Three different atoms in a one-dimensional trap

Atoms A, B and C of masses 3, 1 and 3 move on a continuous line, each in a harmonic trap with ħ = ω = 1. Pairs repel by gδ(x − x′), with g(AB) = 0, g(AC) = 10 and g(BC) = 3. E is the lowest level of odd parity of the internal motion, without the centre of mass's ½.

Bounds are rounded outwards (lower ones down, upper ones up). Gaps come from the printed numbers.

In mass-scaled coordinates this is a plane oscillator, where a pair of reduced mass μ makes a δ line of strength γ = g√μ: 10√(3/2) = 12.247 for AC and 3√(3/4) = 2.5981 for BC. Each ordering fills a wedge of angle φ, with cos²φ = (3/4) × (3/2)/3² = 1/8 (69.295°) for BAC, cos²φ = (3/4) × (3/4)/1² = 9/16 (41.410°) for ABC and cos²φ = (3/2) × (3/4)/3² = 1/8 (69.295°) for ACB. Free levels are 2, 2, 4, 4, 4, 4, 6, 6, …, and hard cores on all three pairs give 1 + 180°/69.295° in BAC, so 2 ≤ E ≤ 3.598.

In the free states with (1, 0) and (0, 1) quanta along and across AB, √π V = 12.247 × [[1/8, 0.3307], [0.3307, 7/8]] + 2.5981 × [[9/16, −0.4961], [−0.4961, 7/16]] ≈ [[2.992, 2.761], [2.761, 11.853]], with eigenvalues 2.202 and 12.643, so first order estimates 2 + 2.202/√π = 3.242.

Weinstein weakens each line by letting it act on only n Hermite modes. With G their free resolvent, each negative eigenvalue of 1/γ + G(ε) is a level lifted above ε. Take ε = 2.44 and the mode x exp(−x²/2), which leaves 0.94 for the motion across. On one line G = Γ(−0.22)/2Γ(0.28) = −0.8390. Between lines whose directions differ by θ, √π G = Σⱼ C(2j, j) 4⁻ʲ cos²ʲ⁻¹θ (cos²θ − 2j sin²θ)/(2j + 2 − ε):
AC and BC, θ = 180° − 69.295°: −√(1/8) × [−1/0.44 − (13/16)/1.56 − (81/512)/3.56 − (205/8192)/5.56 − 0.00367/7.56 + …], so the whole series gives G = 0.5671.
On AC and BC, 1/γ + G = [[0.0816 − 0.8390, 0.5671], [0.5671, 0.3849 − 0.8390]], with eigenvalues −1.19 and −0.019. Of two free levels under 2.44, none can stay, so E ≥ 2.44. At 2.49, [[−0.619, 0.524], [0.524, −0.316]] lifts one of two, too few.

Rayleigh–Ritz with polynomials in each wedge's polar coordinates gives upper bounds. Gaps are relative to the shift from 2, about 0.455.
n | trial functions | lower | upper | gap | time
1 | 6 | 2.448 | 2.548 | 22% | 40 ms
2 | 18 | 2.4533 | 2.4573 | 0.88% | 40 ms
4 | 60 | 2.45428 | 2.45462 | 0.075% | 50 ms
8 | 126 | 2.454496 | 2.454563 | 0.015% | 60 ms
16 | 270 | 2.454544 | 2.454558 | 0.0031% | 0.12 s
32 | 432 | 2.4545548 | 2.4545579 | 0.00068% | 0.24 s
So 2.4545548 ≤ E ≤ 2.4545579. Eight modes give 2.000 without AC (whose trial ⟨V⟩ is 0.016) and 2.000 without BC (whose trial ⟨V⟩ is 0.122).

The same methods enclose the other low levels of this symmetry.
level | free | bounds (lower at n = 8) | all cores hard
second | 2 | [3.252866, 3.252920] | 1 + 180°/69.295° ≈ 3.598 in ACB
third | 4 | [4.110452, 4.110458] | 1 + 180°/41.410° ≈ 5.347 in ABC
fourth | 4 | [4.42133, 4.42151] | 3 + 180°/69.295° ≈ 5.598 in BAC
fifth | 4 | [5.19556, 5.19577] | 3 + 180°/69.295° ≈ 5.598 in ACB
sixth | 4 | [5.429684, 5.429690] | 1 + 360°/69.295° ≈ 6.195 in BAC

Scaling all couplings:
g(AC), g(BC) | lower at n = 16 | upper
1, 0.3 | 2.1088311 | 2.1088314
5, 1.5 | 2.3442579 | 2.3442627
20, 6 | 2.531604 | 2.531633
100, 30 | 2.605622 | 2.605693